Frustrating spins 1/2 on an 11-site fragment of the face-centred cubic lattice

All 11 sites have spin s = 1/2. H = Σ J Sᵢ·Sⱼ over 13 bonds:
J = 1 on 1–3, 2–3, 3–5, 4–7, 5–8, 6–7, 7–9, 8–11, 9–10, 10–11
J = x on 1–2, 4–6, 8–10
As x rises from 0, bound the first point x* at which the ground state's total spin changes.

Bounds are rounded outwards (lower ones down, upper ones up), and the intercepts and slopes of the states' lines are rounded up. Percentages come from the printed bounds.

Write H = A + xB. For x ≤ 0, Lieb–Mattis applies to the sublattices {1,2,4,5,6,9,11} and {3,7,8,10}, of spins 7×1/2 = 7/2 and 4×1/2 = 2, so S = 3/2. Let E be the lowest energy with S = 3/2, and F that of the other 5 sectors. Certified diagonalization (<0.1 s) gives, at x = 0:
S | multiplets | energy ≥ | slope ⟨B⟩ ≤
1/2 | 132 | −4.178 | 0.647
3/2 | 165 | −4.254 | 0.665
5/2 | 110 | −3.376 | 0.739
7/2 | 44 | −1.729 | 0.710
9/2 | 10 | 0.368 | 0.751
The one sector left out has energy ≥ 2.499.

Split B into solvable pieces:
  S₁·S₂ ≥ −(1/2)×(1/2 + 1) = −0.75; likewise S₄·S₆
  S₈·S₁₀ ≥ −(1/2)×(1/2 + 1) = −0.75
So B ≥ −2×0.75 − 0.75 = −2.25. By Weyl, F ≥ −4.178 − 2.25x while E's state at x = 0 gives E ≤ −4.253 + 0.665x, so x* ≥ 0.075/2.915 ≥ 0.0257.

E and F are concave, so they lie above their chords and below their states' lines ⟨A⟩ + x⟨B⟩. The spin holds while one of E's lines is under F's chords, and has changed once one of F's lines is under E's chords. A coarse scan first finds the spin changed at x = 1, so start there.
x = 1: E ≥ −3.705 with line −2.971 − 0.733x, and F ≥ −4.163 (S = 1/2) with line −2.79 − 1.372x.
  −4.253 + 0.665x minus F's chord is −0.075 at 0 and 0.575 at 1, so x* ≥ 1×0.075/0.65 ≥ 0.11.
  −2.79 − 1.372x minus E's chord is 1.464 at 0 and −0.457 at 1, so x* ≤ 1×1.464/1.921 ≤ 0.77.
x = 0.5: E ≥ −3.935 with line −4.237 + 0.607x, and F ≥ −3.872 (S = 1/2) with line −4.157 + 0.572x.
  [0, 0.5] is safe: at worst, where two of E's lines meet at 0.016/0.058, −4.069 < −4.010.
  −4.237 + 0.607x minus F's chord is −0.0615 at 0.5 and 0.533 at 1, so x* ≥ 0.5 + 0.5×0.0615/0.5945 ≥ 0.55.
  −2.79 − 1.372x minus E's chord is 0.459 at 0.5 and −0.457 at 1, so x* ≤ 0.5 + 0.5×0.459/0.916 ≤ 0.76.
x = 0.7: E ≥ −3.817 with line −4.215 + 0.571x, and F ≥ −3.86 (S = 1/2) with line −3.579 − 0.399x.
  −4.215 + 0.571x minus F's chord is −0.0575 at 0.5 and 0.0447 at 0.7, so x* ≥ 0.5 + 0.2×0.0575/0.1022 ≥ 0.612.
  −3.579 − 0.399x minus E's chord is 0.1565 at 0.5 and −0.0413 at 0.7, so x* ≤ 0.5 + 0.2×0.1565/0.1978 ≤ 0.659.
x = 0.64: E ≥ −3.851 with line −4.223 + 0.583x, and F ≥ −3.836 (S = 1/2) with line −3.587 − 0.387x.
  [0.5, 0.64] is safe: at worst, at 0.64, −3.849 < −3.836.
  −4.223 + 0.583x minus F's chord is −0.01388 at 0.64 and 0.0451 at 0.7, so x* ≥ 0.64 + 0.06×0.01388/0.05898 ≥ 0.6541.
  −3.587 − 0.387x minus E's chord is 0.01632 at 0.64 and −0.0409 at 0.7, so x* ≤ 0.64 + 0.06×0.01632/0.05722 ≤ 0.6572.
x = 0.659: E ≥ −3.8399 with line −4.2211 + 0.5786x, and F ≥ −3.8431 (S = 1/2) with line −3.5851 − 0.3914x.
  −4.2211 + 0.5786x minus F's chord is −0.014796 at 0.64 and 0.0032974 at 0.659, so x* ≥ 0.64 + 0.019×0.014796/0.0180934 ≥ 0.6555.
  −3.5851 − 0.3914x minus E's chord is 0.015404 at 0.64 and −0.0031326 at 0.659, so x* ≤ 0.64 + 0.019×0.015404/0.0185366 ≤ 0.6558.

So 0.6555 ≤ x* ≤ 0.6558. The width is 0.046% of the lower end, and Weyl's bound reached 3.9% of that end. Classical spins start to cant near 0.500. Further diagonalization finds a ground state with S = 1/2 at x = 0.658, 1, 1.5, 2, 3, 5 and 10.